Temple's bound with a proved gap for an 11-site piece of the triangular lattice in the Hubbard model

The sites, with one orbital each, lie on a triangular grid:

     1   2
   3   4
 5   6   7   8   9
          10  11

The 18 nearest-neighbour bonds are 1–2, 3–4, 5–6–7–8–9, 10–11, 1–3, 1–4, 2–4, 3–5, 3–6, 4–6, 4–7, 7–10, 8–10, 8–11 and 9–11. The Hamiltonian is H = −t Σ hᵢⱼ + U Σ nᵢ↑nᵢ↓, where hᵢⱼ = Σσ (c†ᵢσ cⱼσ + h.c.) hops along a bond. Here t = 1 and U = 6, so energies are in units of t.

With five electrons and total spin 1/2, this finite lattice model has 5,445 multiplets, with energies E₀ ≤ E₁ ≤ …. We bound E₀ from both sides, using only products of the Hamiltonian with vectors.

Bounds are rounded outwards: lower ones (including Temple's ρ) down, and upper ones (the mean energies) up. Differences and percentages come from the printed numbers.

Temple's inequality says that a state with mean energy m and variance σ² gives E₀ ≥ m − σ²/(ρ − m), provided that m < ρ ≤ E₁. It follows from ⟨(H − E₀)(H − ρ)⟩ ≥ 0. A Ritz value for E₁ is an upper bound, so it can't serve as ρ. But the repulsion is positive, so no level Eⱼ falls as U grows, and at U = 0 all are known. The one-electron levels are −3.5809, −2.7935, −1.2751, −0.7941, 0.1454, 0.5717, 0.8334, 1.5240, 1.5729, 1.7072 and 2.0888. Listing their occupations from the lowest up, the free doublets begin:

level | occupations | energy
E₀ | 221 | −14.0239
E₁ | 2201 | −13.5429
E₂ | 22001 | −12.6034
E₃ | 212 | −12.5055
E₄ | 220001 | −12.1771
E₅–E₆ | 2111 | −12.0245
E₇ | 2200001 | −11.9154
E₈ | 122 | −11.7181
E₉ | 2102 | −11.5435
E₁₀–E₁₁ | 1211 | −11.2371
E₁₂ | 22000001 | −11.2248
E₁₃ | 220000001 | −11.1759
E₁₄–E₁₅ | 21101 | −11.0850
E₁₆ | 2200000001 | −11.0416
E₁₇ | 1202 | −10.7561

The free E₁ gives ρ = −13.543, but at U = 6 the best trial state has m = −12.078518, which is above it. So start from E₁₇ ≥ −10.757 and raise U in steps, with the start and the steps planned from the numerical low spectrum up to the final U. Eⱼ ≥ x means that at most j levels lie below x, so finding i of them in a window under x leaves at most j − i below the window, there and at all larger U. Residuals verify each value to 10⁻⁴ (0.4 s in all, without the planning).

U | known | eigenvalues found below that | conclusion
0.5 | E₁₇ ≥ −10.757 | −10.7604, −10.7959, −10.8625, −10.8898, −10.9284, −10.9543, −11.0033 | E₁₀ ≥ −11.004
0.95 | E₁₀ ≥ −11.004 | −11.0104 | E₉ ≥ −11.011
1.4 | E₉ ≥ −11.011 | −11.0279, −11.1440 | E₇ ≥ −11.145
1.85 | E₇ ≥ −11.145 | −11.1590, −11.2971, −11.3873 | E₄ ≥ −11.388
2.3 | E₄ ≥ −11.388 | −11.4246, −11.5340 | E₂ ≥ −11.535
5.6 | E₂ ≥ −11.535 | −11.5502 | E₁ ≥ −11.551

So ρ = −11.551 is valid at U = 6, whereas such a chain from E₁₄ or E₁₆ is estimated to end near −12.06. The trial states are Lanczos vectors grown from the free ground doublet, which has Σ⟨nᵢ↑nᵢ↓⟩ = 0.0495 + 0.0247 + 0.0531 + 0.0816 + 0.0194 + 0.0681 + 0.0353 + 0.0948 + 0.0176 + 0.0462 + 0.0530 = 0.5433, and so m ≈ −14.0239 + 6×0.5433. The tridiagonal matrix begins with −10.76, −0.29, 7.43, −0.67, 3.37 on its diagonal and 3.72, 4.21, 6.79, 5.50 beside it. Lehmann's bound is Temple's for the vector of the same Krylov space that makes it highest. Widths are shares of the 1.31 that m gains in all.

Lanczos steps | m ≥ E₀ | σ² | ρ − m | Temple | width | Lehmann | width
0 | −10.764 | 13.8 | −0.787 | no bound | – | no bound | –
1 | −11.951 | 1.63 | 0.400 | −16.1 | 317% | −15.8 | 294%
2 | −12.041 | 0.225 | 0.490 | −12.51 | 36% | −12.45 | 31%
3 | −12.066 | 0.0856 | 0.515 | −12.24 | 13% | −12.19 | 9.5%
4 | −12.0736 | 0.0292 | 0.5226 | −12.130 | 4.3% | −12.111 | 2.9%
6 | −12.07713 | 0.00504 | 0.52613 | −12.0868 | 0.74% | −12.0820 | 0.37%
8 | −12.0778 | 0.00174 | 0.5268 | −12.0812 | 0.26% | −12.0792 | 0.11%
10 | −12.07826 | 0.000890 | 0.52726 | −12.0800 | 0.13% | −12.07870 | 0.034%
12 | −12.07843 | 0.000339 | 0.52743 | −12.07908 | 0.050% | −12.07858 | 0.011%
15 | −12.078505 | 0.000080 | 0.527505 | −12.07866 | 0.012% | −12.078535 | 0.0023%
20 | −12.078518 | 0.00000071 | 0.527518 | −12.078520 | 0.00015% | −12.078520 | 0.00015%

Taking E₀ ≈ −12.078518, after two steps the upper bound is off by 0.038 and Temple's by 0.43. The inequality allows the admixed states to sit at ρ, 0.528 above E₀, while their typical excitation energy σ²/(m − E₀) is 0.225/0.038 ≈ 5.9. The numerical E₁ ≈ −11.473 in place of ρ would narrow Temple's last bracket by a factor of 1.15. Temple's result is −12.078520 ≤ E₀ ≤ −12.078518. This doublet is nondegenerate, with the next at least 0.527518 higher.